The saturation field of a spin-½ Heisenberg strip with two sites, two triangles and three squares per cell

Each cell n ∈ ℤ has spins aₙ and bₙ of length ½ (ħ = 1), and

H = H₀ − h Sᶻ_total, with H₀ = Σₙ [aₙ·bₙ + bₙ·aₙ₊₁ + aₙ·aₙ₊₁ + aₙ·aₙ₊₂ + bₙ·bₙ₊₂].

Bracket h_sat, the least h at which the polarized state is a ground state.

Upper bounds are rounded up.

The polarized state has ⟨H₀⟩ = 1.25 per cell. A magnon (one spin lowered by a step) of momentum k costs an eigenvalue of h + T, where the Hermitian matrix T has

T_aa = −3 + cos k + cos 2k, T_bb = −2 + cos 2k, T_ab = 0.5 (1 + e^(−ik)).

With u = cos k, det(h + T) = h² + 4u²h + uh − 7h + 4u⁴ + 2u³ − 14u² − 3.5u + 11.5. This is h(h − 2) at k = 0 and (h − 3)(h − 1) at k = π. Over all k, the largest root in h occurs at k ≈ 0.543π. Below it a magnon lowers the energy, so h_sat ≥ h₁ ≈ 4.39970.

For each spin let ν = ½ − Sᶻ and β = S⁺. Then, summing the quadratic form over sites, H = const + β†(h + T)β + V, with

V = Σₙ [ν(aₙ)ν(bₙ) + ν(bₙ)ν(aₙ₊₁) + ν(aₙ)ν(aₙ₊₁) + ν(aₙ)ν(aₙ₊₂) + ν(bₙ)ν(bₙ₊₂)].

Every part is nonnegative at h₁, so h_sat = h₁ exactly.

For comparison, H is the sum of the translates of

K = (1/3) (a₁·b₁ + a₂·b₂ + a₃·b₃) + (1/2) (b₁·a₂ + b₂·a₃ + a₁·a₂ + a₂·a₃) + a₁·a₃ + b₁·b₃ − h[(1/3) (aᶻ₁ + aᶻ₂ + aᶻ₃ + bᶻ₁ + bᶻ₂ + bᶻ₃)],

whose polarized state lies below all its states with 1, 2, 3 and 4 magnons beyond h ≈ 5.0354, 4.276, 3.124 and 2.138 respectively (no larger number needs more than the highest of these), so h_sat ≤ 5.036. Adding to K the best terms that cancel between translates gives 4.39971.

With coupling g on bₙ·bₙ₊₂, the cluster a₁…b₄ confirms each h₁ as h_sat to 0.00001:

g | h₁ | reached at
−1 | 4.1998 | k ≈ 0.574π
0.25 | 4.2637 | k ≈ 0.565π
0.5 | 4.2918 | k ≈ 0.561π
1.5 | 4.7093 | k ≈ 0.510π
2 | 5.3664 | k ≈ 0.497π
3 | 7.1588 | k ≈ 0.497π